A donor in a parabolic dot and a tilted magnetic field

The dot has frequency 2 along an axis at sin²θ = 0.36 to z, and 0.5 across it, and B = 1 lies along z. In effective atomic units and without spin, H = ½(p + A)² + 0.8x² + 0.125y² + 1.325z² + 1.8xz − 1/r, with A = (−½y, ½x, 0). Enclose E, the lowest level with odd parity under inversion, in the 3D continuum.

Bounds, including intermediate ones, are rounded outwards (lower ones down, upper ones up). Gaps and percentages come from the printed numbers.

Expanded, H = H₀ − 1/r with H₀ = ½p² + 0.925x² + 0.25y² + 1.325z² + 1.8xz + ½L_z. Its normal modes have Ω⁶ − 5.5Ω⁴ + 4.7125Ω² − 0.25 = 0, or Ω = 0.2383, 0.9942 and 2.111, with one quantum of 0.2383 for the odd parity. So its spectrum in the sector starts at E₀ ≈ 1.910.

By the diamagnetic inequality, 0.29(p + A)² − 1/r ≥ −0.5/0.58. The rest of H is at least 1.2182, so E ≥ 0.3561. Giving 0.145p² to the attraction puts its level n = 2 at −0.125/0.29. Then H₀ − 0.145p² has Ω⁶ − 4.05Ω⁴ + 2.5584Ω² − 0.038608 = 0, or Ω = 0.12437, 0.87346 and 1.8088, with one quantum of 0.12437 for the odd parity, so it's at least 1.5276. Together, E ≥ 1.0965. From above, the trial function r e^(−λr) with nℓ, m = 2p, −1 has ⟨H⟩ = 0.5λ² − 0.5λ − 0.5 + 5.5125/λ², and λ = 2 gives E ≤ 1.8782.

To prove E ≥ ε, show that H − ε has no negative eigenvalue. For a share t of the kinetic energy, write H − ε = [t(p² + λ²)/2 − 1/r] + W. The bracket is diagonal in the Sturmians, which are Coulomb functions with the common exponent λ and ⟨1/r⟩ = 1. Its entries are tλn − 1, with n = radial nodes + ℓ + 1, so only the first few are negative. If W ≥ 0, then W ≥ WP(PWP)⁻¹PW for any projector P (Aronszajn), and with P on a few Sturmians that leaves a finite matrix.

Now P takes all Sturmians with n ≤ N. The upper bound is Rayleigh–Ritz's in the same shells, with its own λ, and both are checked in interval arithmetic.
N | functions | λ | t | lower | upper | gap/binding | seconds, given λ
2 | 3 | 2.3 | 0.19 | 1.165 | 1.67 | 0.71 | 0.02
3 | 6 | 3 | 0.1283 | 1.172 | 1.52 | 0.49 | 0.03
4 | 16 | 2.5 | 0.1633 | 1.1922 | 1.282 | 0.13 | 0.04
6 | 47 | 3 | 0.1237 | 1.1986 | 1.214 | 0.022 | 0.07
8 | 104 | 3 | 0.1234 | 1.20008 | 1.2023 | 0.0031 | 0.2
11 | 250 | 4 | 0.07683 | 1.200529 | 1.20071 | 2.6e-4 | 0.9
14 | 511 | 4 | 0.07683 | 1.2005550 | 1.2005637 | 1.2e-5 | 10
With E₀ ≈ 1.90983437, the binding energy obeys 0.7092706 ≤ E₀ − E ≤ 0.7092794, and relative gaps use its lower end. The earlier lower bounds fall short of the best upper one by 119% (diamagnetic inequality) and 15% (shared kinetic energy).

Keeping only the lowest angular momenta, at N = 11 and the same λ, with t searched afresh:
max ℓ | its weight in ψ at N = 14 (uncertified) | lower | upper
1 | 0.9070 | 1.171 | 1.48
3 | 0.0835 | 1.1980 | 1.242
5 | 0.0085 | 1.20028 | 1.2067
7 | 9.0e-4 | 1.200488 | 1.20143

The best Ritz function's moments (uncertified), with the first trial's in brackets, are ⟨1/r⟩ ≈ 0.762 (1.00), ⟨x²⟩ ≈ 0.867 (0.750), ⟨y²⟩ ≈ 1.21 (0.750), ⟨z²⟩ ≈ 0.564 (0.375), ⟨xz⟩ ≈ −0.455 (0) and ⟨L_z⟩ ≈ −0.963 (−1.00).

Varying B:
B | E₀ | binding at least | at most
0.35 | 1.902 | 0.64809 | 0.64849
0.7 | 1.881 | 0.67628 | 0.67652
1 | 1.910 | 0.70927 | 0.70928
1.4 | 1.995 | 0.75850 | 0.75864

The sector's lowest level of H + gz² is concave in g, and its slope is the mean ⟨z²⟩. So the chords between lower bounds at ±g and E ≤ 1.2005637 enclose that mean.
g | lower at g | lower at −g | mean ≥ | ≤
0.04 | 1.2224927 | 1.1773045 | 0.548 | 0.582
0.004 | 1.2028035 | 1.1982459 | 0.559 | 0.580
0.0004 | 1.2007721 | 1.2003213 | 0.521 | 0.606